Lowest level of a polyomino of 16 squares with repulsive, hard and free walls

· · A · ·
B C D · E
F G H I J
K L M N O
· P · · ·

In the union of these 16 unit squares, a particle has the energy ∫|∇ψ|² + ∮αψ², so that ∂ψ/∂n + αψ = 0 on the boundary. Here α = 0 (free, or Neumann) along the right of AD; α = ∞ (hard, ψ = 0) along the top of BC and the top of A; and α = 2 on every other wall. Bound the lowest eigenvalue λ, in the continuum. Also bound s = ∫ψ² over the walls with α = 2, for the normalized ground state.

Bounds are rounded outwards (lower ones down, upper ones up). Gaps and the bounds on s come from the printed numbers.

Along a straight run of squares, the energy per unit probability is at least the lowest level of an interval with the same length and end coefficients.

direction | runs | length | α at the ends | level ≥
along x | A | 1 | 0, 2 | 1.159
along x | BCD | 3 | 0, 2 | 0.202
along x | E, P | 1 | 2, 2 | 2.960
along x | FGHIJ, KLMNO | 5 | 2, 2 | 0.276
along y | ADHM, CGLP | 4 | 2, ∞ | 0.491
along y | BFK | 3 | 2, ∞ | 0.819
along y | EJO | 3 | 2, 2 | 0.631
along y | IN | 2 | 2, 2 | 1.159

No square's two runs are cheaper than C's, so slicing gives λ ≥ 0.693.

From above, try a piecewise bilinear ψ with these corner values:

 ·  ·  0  0  ·  ·
 0  0  0  8  0  1
 4 11 15 11  4  2
 5 13 17 15  9  3
 2  6  7  6  4  1
 ·  1  1  ·  ·  ·

Summed over A to P, ∫|∇ψ|² = (256 + 460 + 1054 + 654 + 48 + 352 + 120 + 112 + 376 + 166 + 382 + 480 + 556 + 406 + 204 + 184)/6 = 2905/3 and ∫ψ² = (256 + 724 + 2044 + 2892 + 132 + 2626 + 7116 + 7624 + 3610 + 808 + 1708 + 4398 + 4834 + 2800 + 750 + 598)/36 = 10730/9. The integral of ψ² is 244 where α = 2. So λ ≤ 13107/10730 ≤ 1.222.

Hersch's method gives each shared edge its own number p, and adds p∫ψ² over that edge to the energy on one side and −p∫ψ² on the other, which changes nothing in total. Each square then separates into intervals with these Robin coefficients at their ends (α at walls), and λ is at least the lowest square's level. The table gives each interval's two coefficients and its ground state, with rounded constants and coordinates measured within the square, and adds up the exact levels, each rounded down.

square | x ends: ground state | y ends: ground state | level ≥
A | (2, 0): cos(1.08(1−x)) | (−1.04, ∞): sinh(0.348(1−y)) | 1.159 − 0.121 = 1.038
B | (2, −0.57): sin(0.442x + 0.22) | (−0.7, ∞): sin(0.921(1−y)) | 0.195 + 0.847 = 1.042
C | (0.57, −0.58): cosh(0.585x + 2.2) | (−0.49, ∞): sin(1.18(1−y)) | −0.342 + 1.382 = 1.040
D | (0.58, 0): cos(0.695(1−x)) | (−0.16, 1.04): cos(0.740y + 0.21) | 0.483 + 0.546 = 1.029
E | (2, 2): cos(1.72x − 0.86) | (−1.42, 2): sinh(1.39(1−y) + 0.86) | 2.960 − 1.928 = 1.032
F | (2, −0.55): sin(0.484x + 0.24) | (0.22, 0.7): cos(0.900y − 0.24) | 0.234 + 0.810 = 1.044
G | (0.55, −0.12): cos(0.563x − 0.77) | (0.28, 0.49): cos(0.845y − 0.32) | 0.317 + 0.714 = 1.031
H | (0.12, 0.63): cos(0.809x − 0.15) | (0.23, 0.16): cos(0.614y − 0.36) | 0.654 + 0.376 = 1.030
I | (−0.63, 0.65): sinh(0.622(1−x) + 1.9) | (0.2, 2): sin(1.20(1−y) + 0.54) | −0.387 + 1.432 = 1.045
J | (−0.65, 2): sin(0.186(1−x) + 0.093) | (0.04, 1.42): cos(0.998y − 0.040) | 0.034 + 0.996 = 1.030
K | (2, −0.56): sin(0.464x + 0.23) | (2, −0.22): sin(0.907y + 0.43) | 0.215 + 0.822 = 1.037
L | (0.56, 0.03): cos(0.710x − 0.67) | (1.42, −0.28): sin(0.730y + 0.47) | 0.504 + 0.532 = 1.036
M | (−0.03, 0.29): cos(0.481x + 0.062) | (2, −0.23): sin(0.898y + 0.42) | 0.230 + 0.806 = 1.036
N | (−0.29, 0.7): sin(0.426(1−x) + 0.55) | (2, −0.2): sin(0.925y + 0.43) | 0.181 + 0.855 = 1.036
O | (−0.7, 2): sinh(0.264(1−x) + 0.13) | (2, −0.04): sin(1.05y + 0.48) | −0.070 + 1.101 = 1.031
P | (2, 2): cos(1.72x − 0.86) | (2, −1.42): sinh(1.39y + 0.86) | 2.960 − 1.928 = 1.032

Hence λ ≥ 1.029, set by D. Subdividing tightens this. Each row below uses the optimal p on its grid for the lower bound, and Rayleigh–Ritz with piecewise biquadratic functions for the upper one. Graded parts grow as 1:3:5:… from both ends.

parts per side | numbers p | functions | lower | upper | gap/upper | time
1 | 21 | 79 | 1.035 | 1.101 | 6.0% | 9 ms
2 equal | 106 | 287 | 1.056 | 1.092 | 3.3% | 20 ms
4 graded | 468 | 1087 | 1.071 | 1.086 | 1.4% | 50 ms
8 graded | 1960 | 4223 | 1.0778 | 1.0834 | 0.52% | 0.3 s
16 graded | 8016 | 16639 | 1.0804 | 1.0826 | 0.20% | 1.0 s

If α = 2 is changed to β, the old ground state shows that the new level is at most 1.0826 + (β − 2)s.

β | lower | upper | hence
1 | 0.8412 | 0.8435 | s ≤ 0.242
1.8 | 1.0456 | 1.0486 | s ≤ 0.185
2.2 | 1.1095 | 1.1129 | s ≥ 0.134
3 | 1.2000 | 1.2037 | s ≥ 0.117

The best biquadratic trial state has s = 0.160, with 35.1% along the bottom of MNO, 21.0% along the top of I, 16.9% along the left of BFK, 7.2% along the bottom of K and 19.8% along the other seven.